Partition function of an Ising antiferromagnet on the cube

Spins σ = ±1 on sites a to h have H = −ΣJσσ′ over 12 bonds.
J = −1: ae, bc, bh, cd, cg, df, ef, fg, gh
J = −2: ab, ad, eh
Bound ln Z at kT = 3.

Bounds are rounded outwards (lower ones down, upper ones up), and the gaps between them come from the printed numbers.

As a trial state, keep only the tree ab, ad, ae, cd, ef, eh, gh. Correlations multiply along it, with t₁ = tanh(1/3) = 0.3215 and t₂ = tanh(2/3) = 0.5828, so the other bonds' J⟨σσ⟩ are: bc via ad, t₁t₂²; bh via ae, t₁t₂²; cg via daeh, t₁³t₂²; df via ae, t₁²t₂; fg via eh, t₁²t₂. Gibbs–Bogoliubov adds (2t₁²t₂ + 2t₁t₂² + t₁³t₂²)/T to 8 ln 2 + 3 ln cosh(2/3) + 4 ln cosh(1/3), so ln Z ≥ 6.502. Retuning the tree's correlations gives 6.585, with ae moving most, to −0.60.

If a random tree contains each bond with probability ρ, then H is the mean of tree models with couplings J/ρ, and convexity bounds ln Z from above. With the two trees
ab, ad, ae, bc, cg, eh, fg
ad, bh, cd, df, ef, eh, gh
equally likely, ln Z ≤ 8 ln 2 + (1/2) ln cosh(4/3) + (13/2) ln cosh(2/3) ≤ 7.248. Weighting all spanning trees by Π|J| makes ρ = |J| times the effective resistance: it runs from about 0.50 on ae to about 0.72 on eh. The unrounded values give 7.243.

Any n sites can hold Σρ ≤ n − 1, and within that limit the best ρ evens out |J|/ρ. The densest part is the whole graph, with Σ|J| = 15 for seven tree bonds. So ln Z ≤ 8 ln 2 + 7 ln cosh(5/7) ≤ 7.197, whatever the signs.

Splitting Z by the relative signs of some spins merges them into one, which feels the sum of their fields. Each line bounds one branch's ln Z with its own best ρ, after any constant ΣJσσ′/T among the merged spins.
b = d: field −4a − 2c − f − h; 7 ln 2 + ln cosh(4/3) + 5 ln cosh(11/15) ≤ 6.799
b = −d: field f − h; 7 ln 2 + ln cosh(2/3) + 3 ln cosh(5/9) + 2 ln cosh(1/3) ≤ 5.610
b = d = g: field −4a − 3c − 2f − 2h; 6 ln 2 + ln cosh(4/3) + ln cosh(1) + 3 ln cosh(8/9) ≤ 6.35574
b = d = −g: field −4a − c; 6 ln 2 + ln cosh(4/3) + ln cosh(2/3) + 3 ln cosh(1/3) ≤ 5.23740
b = −d = g: field −c − 2h; 6 ln 2 + 2 ln cosh(2/3) + 3 ln cosh(1/3) ≤ 4.73752
b = −d = −g: field c + 2f; 6 ln 2 + 2 ln cosh(2/3) + 3 ln cosh(1/3) ≤ 4.73752
b = d = g = e: field −5a − 3c − 3f − 4h; 5 ln 2 + ln cosh(5/3) + ln cosh(4/3) + 2 ln cosh(1) ≤ 6.050
b = d = g = −e: field −3a − 3c − f; 5 ln 2 + 2 ln cosh(1) + ln cosh(1/3) ≤ 4.388
b = d = −g = e: field −5a − c − f − 2h; 5 ln 2 + ln cosh(5/3) + ln cosh(2/3) + 2 ln cosh(1/3) ≤ 4.791
b = d = −g = −e: field −3a − c + f + 2h; 5 ln 2 + ln cosh(1) + ln cosh(2/3) + 2 ln cosh(1/3) ≤ 4.217
b = −d = g = e: field −a − c − f − 4h; 5 ln 2 + ln cosh(4/3) + 3 ln cosh(1/3) ≤ 4.337
b = −d = g = −e: field a − c + f; 5 ln 2 + 3 ln cosh(1/3) ≤ 3.630
b = −d = −g = e: field −a + c + f − 2h; 5 ln 2 + ln cosh(2/3) + 3 ln cosh(1/3) ≤ 3.837
b = −d = −g = −e: field a + c + 3f + 2h; 5 ln 2 + ln cosh(1) + ln cosh(2/3) + 2 ln cosh(1/3) ≤ 4.217
The table sums Z over the branches, giving each its own retuned tree for the lower bound. The spins are picked greedily for the upper bound, in an untimed search. Gaps are relative to ln Z − 8 ln 2, which by enumeration is 1.280.
spins merged | ln Z ≥ | ln Z ≤ | gap | time
bd | 6.682 | 7.065 | 30% | 0.05 s
bdg | 6.794 | 6.900 | 8.3% | 0.03 s
bdge | 6.825 | 6.826 | 0.078% | 0.02 s

Of six rings of 4 bonds, none is frustrated. Enumeration gives the levels −15 (×2), −9 (×6), −7 (×16), −5 (×26), … and ln Z = 6.825. Bethe's choice ρ = 1 gives 6.659, which the bounds already show to be too low. At other temperatures, without branching, ln Z is bounded as follows.
T | tree ≥ | exact | reweighted ≤
12 | 5.60 | 5.62 | 5.66
6 | 5.77 | 5.84 | 5.99
3/2 | 10.76 | 10.80 | 11.09
3/4 | 20.69 | 20.69 | 20.72